A particle in a polyiamond of 30 triangles

·· ·· ▲A ·· ·· ·· ▲B ··
·· ▲C ▼D ▲E ▼F ▲G ▼H ▲I
·· ·· ▲J ▼K ▲L ▼M ▲N ▼O
▼P ▲Q ▼R ▲S ▼T ▲U ▼V ▲W
▲X ▼Y ▲Z ▼a ▲b ▼c ▲d ··

These equilateral triangles of side 1 are joined along their common edges. Bound the lowest eigenvalue λ₁ of the continuum −∇² with hard walls. Is the uncorrected Crouzeix–Raviart level a lower bound?

Bounds are rounded outwards (lower ones down, upper ones up), and the tabulated levels μ are rounded down. Gaps and percentages come from the printed numbers.

The area is 15√3/2, so Faber–Krahn gives λ₁ ≥ 1.398. Along the three lattice directions, chord lengths ℓ are at most (5, 5, 4) in T; (5, 4, 4) in E, U and c; (5, 5, 3) in L. Each chord costs at least π²/ℓ², |∇ψ|² is 2/3 of the three squared derivatives' sum, and no triangle, listed or not, has a smaller Σ1/ℓ² than the first, so λ₁ ≥ (2π²/3)(1/25 + 1/25 + 1/16) ≥ 0.9376.

Crouzeix–Raviart functions are linear on each triangle and match only at edge midpoints. Their lowest level μ obeys μu = 16u − 4s, where s sums u over the other edges of an edge's two triangles. By Collatz–Wielandt, the largest s/u for any positive u on the 35 inner edges bounds μ from below:

edge | u | s | s/u ≤
AD | 13 | 13 + 32 = 45 | 3.462
BH | 17 | 40 + 21 = 61 | 3.589
CD | 13 | 13 + 32 = 45 | 3.462
DE | 32 | 13 + 13 + 35 + 54 = 115 | 3.594
EF | 35 | 32 + 54 + 39 = 125 | 3.572
EK | 54 | 32 + 35 + 49 + 78 = 194 | 3.593
FG | 39 | 35 + 40 + 65 = 140 | 3.590
GH | 40 | 17 + 39 + 65 + 21 = 142 | 3.550
GM | 65 | 39 + 40 + 85 + 70 = 234 | 3.600
HI | 21 | 17 + 40 + 18 = 75 | 3.572
IO | 18 | 21 + 41 = 62 | 3.445
JK | 49 | 54 + 44 + 78 = 176 | 3.592
JR | 44 | 49 + 44 + 65 = 158 | 3.591
KL | 78 | 54 + 49 + 85 + 92 = 280 | 3.590
LM | 85 | 65 + 78 + 92 + 70 = 305 | 3.589
LT | 92 | 78 + 85 + 84 + 84 = 331 | 3.598
MN | 70 | 65 + 85 + 41 + 59 = 250 | 3.572
NO | 41 | 18 + 70 + 59 = 147 | 3.586
NV | 59 | 70 + 41 + 66 + 35 = 212 | 3.594
PQ | 20 | 44 + 28 = 72 | 3.600
QR | 44 | 44 + 20 + 28 + 65 = 157 | 3.569
QY | 28 | 20 + 44 + 14 + 21 = 99 | 3.536
RS | 65 | 44 + 44 + 84 + 61 = 233 | 3.585
ST | 84 | 92 + 65 + 61 + 84 = 302 | 3.596
Sa | 61 | 65 + 84 + 33 + 36 = 218 | 3.574
TU | 84 | 92 + 84 + 66 + 59 = 301 | 3.584
UV | 66 | 59 + 84 + 59 + 35 = 237 | 3.591
Uc | 59 | 84 + 66 + 34 + 26 = 210 | 3.560
VW | 35 | 59 + 66 = 125 | 3.572
XY | 14 | 28 + 21 = 49 | 3.500
YZ | 21 | 28 + 14 + 33 = 75 | 3.572
Za | 33 | 61 + 21 + 36 = 118 | 3.576
ab | 36 | 61 + 33 + 34 = 128 | 3.556
bc | 34 | 59 + 36 + 26 = 121 | 3.559
cd | 26 | 59 + 34 = 93 | 3.577

So μ ≥ 16 − 4×18/5 = 8/5, from GM and PQ. Liu's bound 1/λ₁ ≤ 1/μ + (0.1893h)² allows for what such functions miss on triangles of side h. With h = 1 it gives λ₁ ≥ 1.513. From above, take a continuous piecewise linear ψ with these values on the lattice with h = 1/2, where dots lie on the wall:

             ·               ·
           ·   ·           ·   ·
         ·   1   ·   ·   ·   2   ·
       ·   1   3   6   7   7   4   ·
     ·   ·   ·   9  13  13   9   4   ·
           ·  10  16  17  14   7   ·
 ·   ·   ·   9  16  19  17  10   ·
   ·   2   7  14  17  16  11   4   ·
     ·   5   9  13  13   9   ·   ·   ·
   ·   2   4   6   7   6   3   ·
 ·   ·   ·   ·   ·   ·   ·   ·   ·

With Σψ² = 4264 and Σψψ′ = 11207 over neighbouring pairs, λ₁ ≤ 32(12792 − 11207)/(12792 + 11207) ≤ 2.114. On finer meshes, the same two methods give:

h | edges | μ | lower | upper | gap/upper | time
1/2 | 160 | 1.841 | 1.811 | 2.103 | 14% | 10 ms
1/4 | 680 | 1.9073 | 1.899 | 2.001 | 5.1% | 20 ms
1/8 | 2800 | 1.9324 | 1.9303 | 1.9675 | 1.9% | 60 ms
1/16 | 11360 | 1.94217 | 1.9416 | 1.9559 | 0.73% | 0.5 s (also bounding λ₂ to λ₅)

Given λ₂ ≥ 3.89 from the last mesh, Lehmann–Goerisch with 2745 quartic functions narrows this to 1.948643 ≤ λ₁ ≤ 1.948704.

At h = 1, μ ≈ 1.666. With λ₁ ≈ 1.9487, and from h = 1 to 1/16, μ/λ₁ − 1 is −15%, −5.5%, −2.1%, −0.84% and −0.34%. So μ isn't seen to exceed λ₁ on these meshes, though only Liu's term guarantees a bound. That term accounts for 22% of the slack at h = 1/2 and 8.0% at 1/16.